Weighted clusters for the spin-1/2 ring-exchange model on a bond-depleted simple cubic lattice, J = (0.4, 0.6, 1), K = 0.1

Spins 1/2 sit on an infinite simple cubic lattice with 1/6 of its bonds removed. Its 3D cell has eight sites (A1 to A8), and A8(−1,0,0) is A8 shifted by (−1,0,0) cells. Each cell's 20 bonds form three symmetry classes:
class 1, J₁ = 0.4: A1–A8, A1–A8(−1,0,0), A2–A7, A2–A7(−1,0,0), A3–A4, A3–A4(−1,0,0), A5–A6, A5–A6(−1,0,0) (making chains)
class 2, J₂ = 0.6: A1–A2, A1–A5, A2–A3, A3–A5, A4–A6, A4–A7, A6–A8, A7–A8 (making squares)
class 3, J₃ = 1: A1–A6(0,0,1), A2–A8(0,1,0), A3–A7(−1,0,−1), A4–A5(1,1,0) (making dimers)
H = Σ J Sᵢ·Sⱼ + K Σ R counts each bond once, with K = 0.1 and ħ = 1. Each cell has a term R on the rings A1–A2–A3–A5 and A4–A6–A8–A7. It is the cyclic permutation of the four spins plus its inverse. Bound the ground-state energy per site, e.

Bounds are rounded outwards (lower ones down, upper ones up). Gaps and percentages come from the printed numbers.

Let c₁, c₂, c₃ be the means of ⟨S·S⟩ over each class and r that of ⟨R⟩ over the rings. Then e = 0.4 c₁ + 0.6 c₂ + 0.5 c₃ + 0.025 r. One bond has S·S = −3/4, 1/4 at total spin 0, 1, with levels −0.3, 0.1 in class 1; −0.45, 0.15 in class 2; −0.75, 0.25 in class 3. R lies between −2 and 2. Term by term, e ≥ −0.3 − 0.45 − (1/2) × 0.75 − (1/4) × 0.2 = −1.1750.

Any state bounds e from above. These repeat a unit along the given cell vectors, perhaps with commuting or disjoint gates on top, so that interval arithmetic can evaluate them on the infinite lattice.
optimized unit | repeated by | e ≤
16 unentangled spins | (1,1,1) (1,0,0) (0,1,−1) | −0.375 + 10⁻⁶
one 16-site cluster | (1,1,1) (1,0,0) (0,1,−1) | −0.4569
one 16-site cluster joined by four 4-site gates | (1,1,1) (1,0,0) (0,1,−1) | −0.4769

For Anderson's cluster bound, spread one cell's total couplings, 3.2 for c₁, 4.8 for c₂, 4 for c₃ and 0.2 for r, over the matching terms in a cluster, to make an operator W. Averaged over its symmetry copies, ⟨W⟩ = 8e in the ground state, so e ≥ λ/8 for its lowest eigenvalue λ. The weights can be tuned, and other terms added with weights that cancel over equivalent places, since neither changes that average. These are five of 37 clusters tried with tuned weights, each the best trade-off of bound and simplicity in its size range, except III, picked as a weaker contrast:
I, A1 with its five neighbours and two further sites: A1, A2, A5, A6(0,0,1), A3, A8, A8(−1,0,0), A4(−1,−1,0)
II, a class-2 bond with its eight neighbours and one further site: A1, A2, A3, A5, A6(0,0,1), A8(0,1,0), A7, A7(−1,0,0), A8, A8(−1,0,0), A4(−1,−1,0)
III, a class-3 bond with its eight neighbours and two further sites: A1, A6(0,0,1), A2, A4(0,0,1), A5, A8(0,0,1), A3, A7(0,0,1), A8, A5(0,0,1), A8(−1,0,0), A5(1,0,1)
IV, A1 with its five neighbours and seven further sites: A1, A2, A5, A6(0,0,1), A3, A8, A8(−1,0,0), A4(−1,−1,0), A6, A6(−1,0,0), A7, A7(−1,0,0), A8(0,1,0)
V, a class-2 square with its twelve neighbours: A1, A2, A3, A5, A6(0,0,1), A8(0,1,0), A4(−1,−1,0), A7(−1,0,−1), A4, A6, A7, A8, A4(−1,0,0), A6(−1,0,0), A7(−1,0,0), A8(−1,0,0)

The table has certified lower bounds on e, with the number of free weights in brackets. The gap is from a row's best bound to the best trial state's energy, relative to 0.4832, that state's depth below the infinite-temperature energy 0.00625.
cluster | sites | bonds by class | equal weights | tuned weights | added pair terms | added four-site terms | gap | seconds
I | 8 | 2+4+2 | −0.6172 | −0.5473 (4) | −0.5464 (8) | −0.5461 (21) | 14% | 0.3
II | 11 | 4+6+3 | −0.6134 | −0.5410 (7) | −0.5352 (21) | not run | 12% | 0.6
III | 12 | 4+8+1 | −0.6037 | −0.5455 (3) | −0.5383 (5) | −0.5383 (6) | 13% | 0.6
IV | 13 | 6+8+3 | −0.5968 | −0.5351 (9) | −0.5257 (32) | not run | 10% | 4
V | 16 | 8+12+4 | −0.5891 | −0.5277 (2) | −0.5251 (3) | not run | 10% | 14
On V, tuned weights close 55% of the gap from −0.5891 and added pair terms 2.3%. The 11 sites of II beat the 12 of III by 0.0031.

Number the sites of V from 1 to 16. Each row's terms share its weight evenly.
for | terms | equal weight | mean in a ground state of that W | tuned weight
c₁ | 1–12, 1–16, 2–11, 2–15, 3–9, 3–13, 4–10, 4–14 | 3.2 | −0.202 | 3.2
c₂ | 1–2, 1–4, 2–3, 3–4 | 1.6 | −0.137 | 5
c₂ | 9–10, 9–11, 10–12, 11–12, 13–14, 13–15, 14–16, 15–16 | 3.2 | −0.442 | −0.2
c₃ | 1–5, 2–6, 3–8, 4–7 | 4 | −0.647 | 4
r | 1–2–3–4 | 1/15 | −0.092 | 0.2
r | 9–10–12–11, 13–14–16–15 | 2/15 | 1.200 | 0
Equal weights let c₂ be −0.442 on 9–10 but −0.137 on the equivalent 1–2. Tuning gives these two terms the weights −0.025 and 1.3, and both means become −0.286 in a mixture of the tuned W's lowest states. For total Sᶻ = 0, 1, 2, 3, 4, W's lowest levels are −4.2225, −4.2083, −4.1776, −4.1242, −4.0305, and no other sector goes below the least of them. With these rounded weights, interval Cholesky factorization proves W ≥ −4.2226, so e ≥ −0.5279. The table's −0.5277 comes from a separate certificate, with the weights tuned to seven decimals.

That optimum still tells apart operators that the lattice makes equivalent. Added terms equalize the set below.
added terms | mean beforehand | weight
S·S on 1–3, 2–4 | 0.180 | −0.373
S·S on 9–12, 10–11, 13–16, 14–15 | 0.243 | 0.373
The six earlier weights are now 3.2, 4.95, −0.15, 4, 0.193, 0.007. With this rounding, W ≥ −4.2008, so e ≥ −0.5251, a gain of 0.0028.

So −0.5251 ≤ e ≤ −0.4769, which is 0.1019 to 0.1501 below the unentangled state's −0.375. Diagonalizing 16 sites with periods (1,1,−1) (1,0,1) (0,1,0) gives an uncertified −0.4092, which the upper bound rules out for the infinite lattice.
uncertified mean | optimum of cluster V | best trial state | difference × coefficient in e
c₁ | −0.2634 | −0.2218 | 0.0166
c₂ | −0.2872 | −0.2741 | 0.0079
c₃ | −0.4886 | −0.4510 | 0.0188
r | −0.1214 | 0.0678 | 0.0047
The last column adds up to 0.0480, which differs from cluster V's gap of 0.0482 owing to rounding.

Retuning cluster IV, without added terms, at other values of K gives these bounds, beside its uncertified means:
K | e ≥ | c₁ | c₂ | c₃ | r
−0.5 | −0.6449 | −0.17 | −0.41 | −0.30 | 1.40
−0.3 | −0.5830 | −0.22 | −0.38 | −0.39 | 1.04
−0.1 | −0.5439 | −0.25 | −0.33 | −0.46 | 0.50
0.3 | −0.5591 | −0.25 | −0.26 | −0.49 | −0.78
0.5 | −0.6104 | −0.21 | −0.25 | −0.44 | −1.25
0.9 | −0.7645 | −0.15 | −0.25 | −0.33 | −1.74
Used as a trial state at another K, the original ground state has energy e + (0.25 r)(K − 0.1), which can't be below that row's bound. Since e ≤ −0.4769, K = 0.5 gives r ≥ (−0.6104 + 0.4769)/0.1 ≥ −1.335 and K = −0.3 gives r ≤ (−0.5830 + 0.4769)/(−0.1) ≤ 1.061.